A moment bootstrap for the Kondo lattice model on the Lieb lattice at n = 1

Spin-½ electrons move on an infinite two-dimensional lattice with sites A, B and C in each cell. Each site i also has a localized spin ½, labelled i′. Each cell's bonds, with the far end's cell offset in brackets, are A–B, A–C, B–A(1,0), C–A(0,1). Coordination numbers are 4 for A, and 2 for B and C.

  H = −Σ_bonds t T_ij + Σ_sites J_K S_i·S_i′,

with T_ij = Σ_σ (c†_iσ c_jσ + h.c.), q_i = n_i − 1 and S_i the spin at i. Here t = 1 and J_K = 4. There is n = 1 electron per site, and e is the ground-state energy per site. Which families of operators raise the lower bound on e most?

Bounds on e are rounded outwards (lower ones down, upper ones up). Gaps and percentages come from the rounded bounds.

For any operators O_a, the matrix ⟨O_a† O_b⟩ is positive semidefinite. The expectation values (moments) of a ground state averaged over the symmetries of H, particle–hole included, obey this. So the least energy of all symmetric moments that do, and that have the given density, is a lower bound, which a sum of squares certifies. Sites are named by position, so B10 is site B of cell (1,0). The equations of motion
  [c↑(A11), H] = −[c↑(B01) + c↑(C10) + c↑(B11) + c↑(C11)] + 2(S(A11′)·σ c(A11))↑,
  [c↑(B00), H] = −[c↑(A00) + c↑(A10)] + 2(S(B00′)·σ c(B00))↑
suggest which O to try, with σ the Pauli matrices.

Positive density matrices on single bonds, kept throughout, give e ≥ −3.69478. At that optimum the amplitudes g = ⟨c†_i↑ c_j↑⟩ around the unprimed orbital of site A have Σg² = 4 × 0.2813² ≈ 0.317, above Pauli's limit ⟨n↑⟩(1 − ⟨n↑⟩) = 0.500 × 0.500 ≈ 0.250. Operators are taken from windows: those of radius 0 to 3, counted in bonds, around the site B00 hold 1, 3, 9 and 15 sites. Taking as O every c_i and c†_i in the largest window gives −3.68196. That optimum has Σg² = 4 × 0.243² ≈ 0.236. The orbital is empty, spin up, spin down or doubly occupied with probabilities 0.0806, 0.4194, 0.4194 and 0.0806, for which Cauchy–Schwarz allows 0.4194(√0.0806 + √0.0806)² ≈ 0.135, so no state has these moments. Adding b_iσ = (2n_i,−σ − 1)c_iσ and S_i′ c_i gives −3.28660. With windows of radius 0, 1, 2 and 3 this bound is −3.69478, −3.44011, −3.28711 and −3.28660.

Upper bounds come from trial states. Uncorrelated sites, filled at random so as to minimize just the on-site terms, have energy −3. A Fermi sea among frozen local spins (hardly any net spin) gives e ≤ −1.78964. Separate strips holding 7/8 of the bonds, in matrix-product states of bond dimension 120, give e ≤ −3.19811. A gap is the distance from a lower bound to −3.19811, relative to the energy −3 + 3.19811 = 0.19811 gained over the uncorrelated sites.

Each round now tries every remaining family and keeps the best. One-site operators fill the window of radius 3, and the others that of radius 2, which has 8 bonds. Here a pair i, j is a bond; a triple i, j, k is any three connected sites; l is two bonds from i. Adjoints and all spin components are included, and an index may be primed. A ground state also has ⟨[H, O]⟩ = 0, which is tried for number-conserving O of low degree whose equation needs no new moments. Trials above a size limit were skipped. Each entry is the rise of the rounded lower bound, in percent of the distance 0.08849 from −3.28660 to the upper bound, and 0 stands for anything under 0.05.
family | new moments at first | round 1 | round 2 | round 3 | round 4 | round 5
{n_i, n_i², S_i S_i′, S_i, c†_i c_j} | 240 | 5.3 | 0.2 | 1.3 | not tried | not tried
{c_i c_i, c_i c_j} | 34 | 5.3 | 0 | 0.4 | 0.1 | 0.1
q_i c_j | 66 | 5.6 | 0.7 | 1.9 | not tried | not tried
S_i c_j | 235 | 57.9 | kept | kept | kept | kept
c†_i c_j c_j | 66 | 5.5 | 0.7 | 1.2 | not tried | not tried
S_i S_j | 273 | 0 | 0 | 0 | not tried | not tried
q_i q_j | 12 | 0 | 0 | 0 | 0 | 0
{c†_i b_j, b†_i b_j} | 129 | 0 | 0 | 0 | not tried | not tried
S_i b_j | 235 | 38.4 | 3.0 | 2.3 | kept | kept
c†_i c_j c_k | 379 | 0 | 3.4 | kept | kept | kept
q_i q_j c_k | 273 | 0 | 0 | 0.3 | not tried | not tried
S_i c_l | 344 | 1.4 | 2.9 | not tried | not tried | not tried
⟨[H, O]⟩ = 0 | 0 | 0 | 0 | 0.2 | 0.4 | kept
Once S_i c_j is in, the gain from c†_i c_j c_k grows from 0% to 3.4%. Once S_i c_j is in, the gain from S_i c_l grows from 1.4% to 2.9%. Most of what S_i b_j offered in round 1 is also supplied by S_i c_j. Most of what {c_i c_i, c_i c_j} offered in round 1 is also supplied by S_i c_j.

In the ladder each row adds to those above it. The last columns are some uncertified means at one optimum. Sums and limits use their unrounded values.
added | moments | largest matrix | seconds for this solve alone | lower bound | gap | S_i·S_i′ on A | S_i·S_i′ on B and C | T_ij | Σg² | its Cauchy–Schwarz limit
bonds only | 33 | 10 | <0.1 | −3.69478 | 251% | −0.549 | −0.549 | 1.125 | 0.317 | 0.162
c_i | 38 | 15 | <0.1 | −3.68196 | 244% | −0.597 | −0.597 | 0.971 | 0.236 | 0.135
{b_i, S_i′ c_i} | 87 | 45 | <0.1 | −3.28660 | 45% | −0.650 | −0.699 | 0.416 | 0.043 | 0.080
S_i c_j | 322 | 77 | 0.2 | −3.23537 | 19% | −0.654 | −0.701 | 0.369 | 0.034 | 0.097
c†_i c_j c_k | 937 | 155 | 2 | −3.23238 | 17% | −0.657 | −0.702 | 0.363 | 0.033 | 0.096
S_i b_j | 1576 | 187 | 6 | −3.23038 | 16% | −0.659 | −0.703 | 0.358 | 0.032 | 0.095
⟨[H, O]⟩ = 0 | 1576 | 187 | 6 | −3.23007 | 16% | −0.659 | −0.704 | 0.355 | 0.032 | 0.094
{c_i c_i, c_i c_j} | 1589 | 187 | 7 | −3.22995 | 16% | −0.660 | −0.704 | 0.354 | 0.031 | 0.094

From the bound −3.22995 after round 5, leaving out {b_i, S_i′ c_i} costs 0.02991; S_i c_j costs 0.01697; c_i costs 0.00853; c†_i c_j c_k costs 0.00274; S_i b_j costs 0.00200; ⟨[H, O]⟩ = 0 costs 0.00034; {c_i c_i, c_i c_j} costs 0.00012.

The gap 0.03184 of the best bound splits among the terms of H by the difference of their uncertified means:
term | coefficient per site | mean in the bound | in the best trial state | part of the gap
S_i·S_i′ on A | 4/3 | −0.6599 | −0.6745 | −0.019
S_i·S_i′ on B and C | 8/3 | −0.7042 | −0.7116 | −0.020
T_ij | −4/3 | 0.3542 | 0.3009 | 0.071

Result: −3.22995 ≤ e ≤ −3.19811, a gap of 16%.